An electron outside a charged metal sphere

The sphere has radius a = 15 and charge 1, and the electron has ℓ = 1. At height z, with the centrifugal term included, v = 0.25/z − 0.25/(z + 30) − 8.5/(z + 15)² + 1/(z + 15). In atomic units H = −½ d²/dz² + V on the continuum z > 0, with a hard wall at 0 and V = −v. Enclose E, the lowest level.

Bounds are rounded outwards (lower ones down, upper ones up). Gaps and percentages come from the printed numbers.

Near 0, v ≈ 0.25/z + 37/1800, and far out v ≈ 1/(z + 15) − 1/(z + 15)² + 1687.5/(z + 15)⁴.

The positive function ψ = z (z + 82)^(5.986) exp(−0.323z) has
  Hψ/ψ = V − 0.0521645 + 0.25/z + 2.006478/(z + 82) − 14.923098/(z + 82)².
Interval arithmetic shows that this exceeds −0.0529 everywhere, so by Barta's theorem E does too.
Some values, each from the unrounded v:
z | z·v | V | Hψ/ψ
0.2 | 0.254 | −1.27 | −0.0507
0.6 | 0.263 | −0.438 | −0.0511
1 | 0.271 | −0.271 | −0.0514
3 | 0.315 | −0.105 | −0.0524
4 | 0.337 | −0.0842 | −0.0526
6 | 0.378 | −0.0631 | −0.0527
9 | 0.434 | −0.0483 | −0.0524
10 | 0.452 | −0.0452 | −0.0523
30 | 0.666 | −0.0222 | −0.0493

Temple's E ≥ ⟨H⟩ − variance/(ρ − ⟨H⟩) needs a floor ρ under all but one level. Counting nodes in a staircase below V gives ρ = −0.0248. The trial φ = z (1 + 0.03z)exp(−0.28z) has Hφ = z (−0.0299 − 0.001176z)exp(−0.28z) + (V + 0.25/z)φ, so ⟨H⟩ ≈ 0.03234 − 0.08472 = −0.05238, the first term being kinetic, with variance 1.95e-7. Subtracting 1.95e-7/0.0276 gives E ≥ −0.05239.

Lehmann's and Ritz's bounds from z (1 + (α − 0.25)z)exp(−αz), with a geometric sequence of α chosen afresh in each row. The moments (uncertified) are Ritz's, and the variance is that of the mixture with the highest Temple bound. Gaps are relative to the binding at the best upper bound.
functions | first α | ratio | ⟨z⟩ | ⟨v⟩ | variance | lower | upper | gap/binding | seconds, given the α
1 | 0.28 | – | 5.87 | 0.0847 | 1.9e-7 | −0.0523828 | −0.0523756 | 1.4e-4 | 0.007
2 | 0.17 | 1.3 | 5.82 | 0.0850 | 1.7e-7 | −0.0523813 | −0.0523787 | 5.0e-5 | 0.009
3 | 0.24 | 1.3 | 5.82 | 0.0849 | 5.6e-9 | −0.052379205 | −0.052379170 | 6.7e-7 | 0.01

So −0.052379205 ≤ E ≤ −0.052379170. Half of the variance comes from z < 7.8 with one function, and from z < 18 with 3. Relative to the binding energy, the earlier lower bound falls short of the best upper one by 0.99% (Barta). The state is bound by about 1430 meV, 0.31 nm above the wall on average.

Some low levels:
level | lower | upper
1 | −0.052380 | −0.052379
2 | −0.024263 | −0.024262
3 | −0.015482 | −0.015481
4 | −0.010966 | −0.010965